A one-dimensional mixture of one Bose gas and two Fermi gases with contact repulsion

Spinless particles fill an infinite line, with ħ = 1, total density 1 and pair potentials λc δ(x − x′). We bound the ground-state energy per particle, E, at λ = 0.02, 0.2, 0.5 and 2.

Species | Density | Mass | c with A | c with B | c with C
A (boson) | 0.3 | 1 | 4 | 1 | 1
B (fermion) | 0.5 | 4 | 1 | – | 2
C (fermion) | 0.2 | 2 | 1 | 2 | –

Bounds on E and e(γ) are rounded outwards (lower ones down, upper ones up). Gaps come from the printed numbers.

A Lieb–Liniger gas of density n, inverse mass μ and coupling g has the energy density μn³e(γ)/2, with γ = g/(μn). Here e rises from γ at weak coupling to π²/3, and is enclosed from its integral equation, at the unrounded γ. The lowest state of any symmetry is bosonic, so this is a lower bound for any set of species that share μ and g. Split H into such pieces, where the μ's of those that hold a species add to at most its 1/mass, and the g's of those that hold a pair to at most its λc. The pieces' energies add to a lower bound. Like fermions never meet, so their coupling counts as ∞.

λ | Piece | n | μ | g | γ | e(γ) ≥ | Energy
0.02 | ABC | 1 | 0.0086 | 0.02 | 2.33 | 1.158 | 0.00498
0.02 | BC | 0.7 | 0.0041 | 0.02 | 6.97 | 2.038 | 0.00143
0.02 | A | 0.3 | 0.9914 | 0.06 | 0.202 | 0.1659 | 0.00222
0.02 | B | 0.5 | 0.2373 | ∞ | ∞ | 3.289 | 0.04878
0.02 | C | 0.2 | 0.4873 | ∞ | ∞ | 3.289 | 0.00641
So E ≥ 0.0638.
0.2 | ABC | 1 | 0.08 | 0.2 | 2.50 | 1.211 | 0.0484
0.2 | BC | 0.7 | 0.041 | 0.2 | 6.97 | 2.038 | 0.0143
0.2 | A | 0.3 | 0.92 | 0.6 | 2.17 | 1.109 | 0.0138
0.2 | B | 0.5 | 0.129 | ∞ | ∞ | 3.289 | 0.0265
0.2 | C | 0.2 | 0.379 | ∞ | ∞ | 3.289 | 0.0050
So E ≥ 0.108.
0.5 | ABC | 1 | 0.17 | 0.5 | 2.94 | 1.336 | 0.1136
0.5 | BC | 0.7 | 0.078 | 0.5 | 9.16 | 2.247 | 0.0301
0.5 | A | 0.3 | 0.83 | 1.5 | 6.02 | 1.921 | 0.0215
0.5 | B | 0.5 | 0.002 | ∞ | ∞ | 3.289 | 0.0004
0.5 | C | 0.2 | 0.252 | ∞ | ∞ | 3.289 | 0.0033
So E ≥ 0.168.
2 | ABC | 1 | 0.25 | 2 | 8.00 | 2.146 | 0.2683
2 | A | 0.3 | 0.75 | 6 | 26.7 | 2.849 | 0.0288
2 | C | 0.2 | 0.25 | ∞ | ∞ | 3.289 | 0.0033
So E ≥ 0.300. Unused coupling: BC 2.

From above, a group of species shares one Lieb–Liniger wavefunction, with μ averaged over its particles and g over its pairs. Groups that overlap are independent, and add the mean field λc n n′ for each two of their species. Separate domains divide the line; n is then the density inside one, and its energy is weighted by its share.

λ | Group | Domain (share) | n | μ | g | γ | e(γ) ≤ | Energy
0.02 | A | 1 (1) | 0.3 | 1 | 0.08 | 0.267 | 0.2129 | 0.00287
0.02 | B | 1 (1) | 0.5 | 0.25 | ∞ | ∞ | 3.290 | 0.05141
0.02 | C | 1 (1) | 0.2 | 0.5 | ∞ | ∞ | 3.290 | 0.00658
Mean field adds 0.00820, so E ≤ 0.0691.
0.2 | A | 1 (1) | 0.3 | 1 | 0.8 | 2.67 | 1.26081 | 0.017021
0.2 | B | 1 (1) | 0.5 | 0.25 | ∞ | ∞ | 3.28987 | 0.051404
0.2 | C | 1 (1) | 0.2 | 0.5 | ∞ | ∞ | 3.28987 | 0.006580
Mean field adds 0.082000, so E ≤ 0.158.
0.5 | A | 1 (1) | 0.3 | 1 | 2 | 6.67 | 2.004 | 0.0271
0.5 | B | 1 (1) | 0.5 | 0.25 | ∞ | ∞ | 3.290 | 0.0514
0.5 | C | 1 (1) | 0.2 | 0.5 | ∞ | ∞ | 3.290 | 0.0066
Mean field adds 0.2050, so E ≤ 0.291.
2 | A | 1 (0.52) | 15/26 | 1 | 8 | 13.9 | 2.526 | 0.1261
2 | C | 1 (0.52) | 5/13 | 0.5 | ∞ | ∞ | 3.290 | 0.0243
2 | B | 2 (0.48) | 25/24 | 0.25 | ∞ | ∞ | 3.290 | 0.2231
Mean field adds 0.2308, so E ≤ 0.605.

Method | λ = 0.02 | λ = 0.2 | λ = 0.5 | λ = 2
E ≥, pieces of one species (0.09 s per λ) | 0.0608 | 0.075 | 0.085 | 0.096
E ≥, pieces of up to two species (0.05 s) | 0.0629 | 0.101 | 0.151 | 0.229
E ≥, pieces of up to three species (0.06 s) | 0.0638 | 0.108 | 0.168 | 0.300
E ≤, all independent | 0.0691 | 0.158 | 0.291 | 0.917
E ≤, one group | 0.8636 | 0.864 | 0.864 | 0.864
E ≤, all apart | 0.2487 | 0.404 | 0.510 | 0.664
E ≤, best grouping | 0.0691 | 0.158 | 0.291 | 0.605
best gap/upper bound | 7.7% | 32% | 42% | 50%